Sums of squares for the gap of a 6-state chain with a matrix-product ground state

On an infinite chain with the states |0⟩, |1⟩, |2⟩, |3⟩, |4⟩, |5⟩, Ω has amplitudes ⋯A(s₁)A(s₂)⋯, where
A(0) = [[0,0,0], [0,0,0], [1,0,0]]
A(1) = [[0,0,0], [0,0,0], [0,2,0]]
A(2) = [[0,1,0], [0,0,1], [−1,0,0]]
A(3) = [[0,0,0], [1,0,0], [0,0,0]]
A(4) = [[0,0,1], [0,0,0], [0,0,0]]
A(5) = [[0,0,0], [0,1,0], [0,0,1]]
In H = Σhᵢ, each h projects 2 adjacent sites on the kernel of their density matrix in Ω. Bound the bulk gap Δ.

All bounds are rounded outwards (lower ones down, upper ones up). The percentage width comes from the printed bounds, as does the percentage after “at least”, which is rounded down.

The entries of A(s₁)A(s₂) give the 2-site states that occur in Ω:
(1,1): |23⟩ + |40⟩ − |42⟩
(1,2): |25⟩ + 2|41⟩
(1,3): |22⟩ + |45⟩
(2,1): |20⟩ − |22⟩ + |53⟩
(2,2): 2|21⟩ + |32⟩ + |55⟩
(2,3): |25⟩ + |34⟩ + |52⟩
(3,1): 2|13⟩ + |50⟩ − |52⟩
(3,2): |02⟩ + 2|15⟩ − |22⟩ + 2|51⟩
(3,3): |04⟩ + 2|12⟩ − |24⟩ + |55⟩
They span 9 of 36 dimensions. Products of length 2 span all 3×3 matrices and 3 sites have exactly 9 zero-energy states. So on any longer stretch those differ only by their end indices, and Ω is the infinite chain's only one. The range of h, split into the parts P that it does not mix, is the orthogonal complement, spanned by these orthogonal vectors (squared norms in brackets):
P₁: φ₁ = |00⟩ (1); φ₂ = |01⟩ (1); φ₃ = |03⟩ (1); φ₄ = |05⟩ (1); φ₅ = |10⟩ (1); φ₆ = |11⟩ (1); φ₇ = |14⟩ (1); φ₈ = |30⟩ (1); φ₉ = |31⟩ (1); φ₁₀ = |33⟩ (1); φ₁₁ = |35⟩ (1); φ₁₂ = |43⟩ (1); φ₁₃ = |44⟩ (1); φ₁₄ = |54⟩ (1)
P₂: φ₁₅ = |15⟩ − |51⟩ (2); φ₁₆ = |20⟩ − |53⟩ (2); φ₁₇ = 2|02⟩ + |20⟩ + 2|22⟩ − 2|45⟩ + |53⟩ (14); φ₁₈ = 20|02⟩ − 7|15⟩ − 4|20⟩ − 8|22⟩ + 8|45⟩ − 7|51⟩ − 4|53⟩ (658)
P₃: φ₁₉ = |04⟩ + |24⟩ (2); φ₂₀ = |04⟩ − |12⟩ − |24⟩ (3); φ₂₁ = |21⟩ − 2|32⟩ (5); φ₂₂ = 5|04⟩ + 10|12⟩ + 12|21⟩ − 5|24⟩ + 6|32⟩ − 30|55⟩ (1230)
P₄: φ₂₃ = |34⟩ − |50⟩ − |52⟩ (3); φ₂₄ = |13⟩ + 2|25⟩ − 2|34⟩ − |41⟩ − 2|50⟩ (14); φ₂₅ = 27|13⟩ − 30|25⟩ + 2|34⟩ + 15|41⟩ − 26|50⟩ + 28|52⟩ (3318)
P₅: φ₂₆ = |23⟩ − |40⟩ (2); φ₂₇ = |23⟩ + |40⟩ + 2|42⟩ (6)

The transfer map E(X) = ΣA(s)XA(s)ᵀ is [[0,1,1], [1,1,1], [2,4,1]] on X₁₁,X₂₂,X₃₃ and [[0,1,0], [0,1,−1], [−1,0,0]] on X₁₂,X₂₃,X₃₁ (likewise transposed). From (x + 1)(x² − 3x − 3)(x³ − x² − 1)² = 0 its top eigenvalue is λ = (3 + √21)/2, with left eigenvector L = diag(1, 1.791, 1) and right R = diag(1, 1.264, 2.528). The next in modulus is 1.466, so the correlation length is 1.05.

Upper bound. Superpose, with phases zˣ = e^(ikx), the states in which site x has B in place of A, where B(0) = e₃₃, B(1) = 0, B(2) = −4e₂₂ − e₃₃, B(3) = e₂₃, B(4) = −3e₁₂ − e₂₃, B(5) = −3e₃₂ in matrix units eᵢⱼ. A term of H feels only the copies with B under it, and each φ with N ≠ 0 contributes (from unrounded λ, L and R, here and below):
φ | N = ⟨φ|BA + zAB⟩ | tr(N†LNR)/‖φ‖²
φ₁ | e₃₁ | 1.000
φ₂ | 2e₃₂ | 5.055
φ₄ | e₃₃ | 2.528
φ₇ | −2ze₃₃ | 10.11
φ₈ | e₂₁ | 1.791
φ₉ | 2e₂₂ | 9.055
φ₁₁ | e₂₃ | 4.528
φ₁₂ | −3e₁₁ | 9.000
φ₁₄ | −ze₂₃ | 4.528
φ₁₆ | 2e₃₁ | 2.000
φ₁₇ | (6−2z)e₁₂ − 6e₂₃ − 4e₃₁ | 16.40 − 2.166 cos k
φ₁₈ | (−24+8z)e₁₂ + 24e₂₃ − 12e₃₁ | 5.411 − 0.7375 cos k
φ₁₉ | −ze₁₃ | 1.264
φ₂₀ | ze₁₃ + 2ze₃₂ | 2.528
φ₂₁ | 2e₂₁ − 2e₃₂ | 2.444
φ₂₂ | 5ze₁₃ − 6e₂₁ + (66−20z)e₃₂ | 4.990 − 2.712 cos k
φ₂₃ | ze₂₂ + 3e₃₃ | 8.337
φ₂₄ | −6e₂₂ − 2e₃₃ | 6.543
φ₂₅ | (90−28z)e₂₂ − 54e₃₃ | 8.283 − 3.439 cos k
φ₂₆ | −3e₂₁ | 8.061
φ₂₇ | −6e₁₃ − 3e₂₁ | 17.85
The sum 131.7 − 9.055 cos k, over λ²tr(LR) = 83.24, is the energy per site: 1.473 at k = 0. Copies 0,1,2,3 sites apart overlap by 3.33, 0.999, 0.355, 0.173, and the Fourier sum of all overlaps is the squared norm per site, 6.587. So Δ ≤ 0.224. The single mode Σₓe^(ikx)(Oₓ − ⟨O⟩)Ω with O = |2⟩⟨5| and k = 0 gives 0.573. Optimizing B on 1, 2 sites (45, 270 parameters, 0.1 s) gives Δ ≤ 0.220, 0.207 at k = 0.

Lower bounds. Let εₘ be the least nonzero level of m consecutive terms with open ends. Terms more than 1 apart commute, so their products are ≥ 0, and ‖h‖ ≤ 1. Squaring the block and adding its translates, as Knabe did, then gives Δ ≥ (mεₘ − 1)/(m − 1), which no length below makes positive. More flexibly, a semidefinite program makes Σᵢⱼhᵢhⱼ/(m − |i − j|) − γΣhᵢ/m + Y⊗1 − 1⊗Y ≥ 0 on the block, where Y acts on the excited states of m − 1 terms, within each class of strings that they connect. Over all translates Y cancels and only distant products are missing, so H² ≥ γH and Δ ≥ γ.
m | largest matrix | εₘ ≥ | unknowns in Y | γ | seconds
2 | 58 | 0.2658 | 43 | fails (≈ −0.20) | 0.1
3 | 393 | 0.2679 | 4459 | 0.190 | 31

What mattered at m = 3. Each version of that inequality is limited by a worst block state (uncertified), whose products at distance 0, 1, … add up to about the best γ, in units of its energy. With Y = 0 it has 33, 52, 15% of its energy on successive terms, whereas Y forces equal shares.
version | % of its energy in the leading parts of h | products by distance | γ
Y = 0 | P₁: 25, P₄: 22, P₂: 20, P₃: 18, the rest: 15 | 1.000, −1.105, 0.040 | none
no products beyond distance 1 | P₁: 30, P₂: 22, P₅: 19, P₃: 15, the rest: 14 | 1.0000, −0.9682 | 0.0318
full | P₁: 32, P₅: 24, P₂: 20, P₄: 15, the rest: 9 | 1.000, −0.868, 0.058 | 0.190
The best trial state puts 33, 19, 8, 15, 25% of its energy in P₁, P₂, P₃, P₄, P₅.

So 0.190 ≤ Δ ≤ 0.207, a width of 8.2% of the upper bound. The level ε₃ exceeds Δ by at least 29%. A ring of 5 sites has gap 0.201 (uncertified).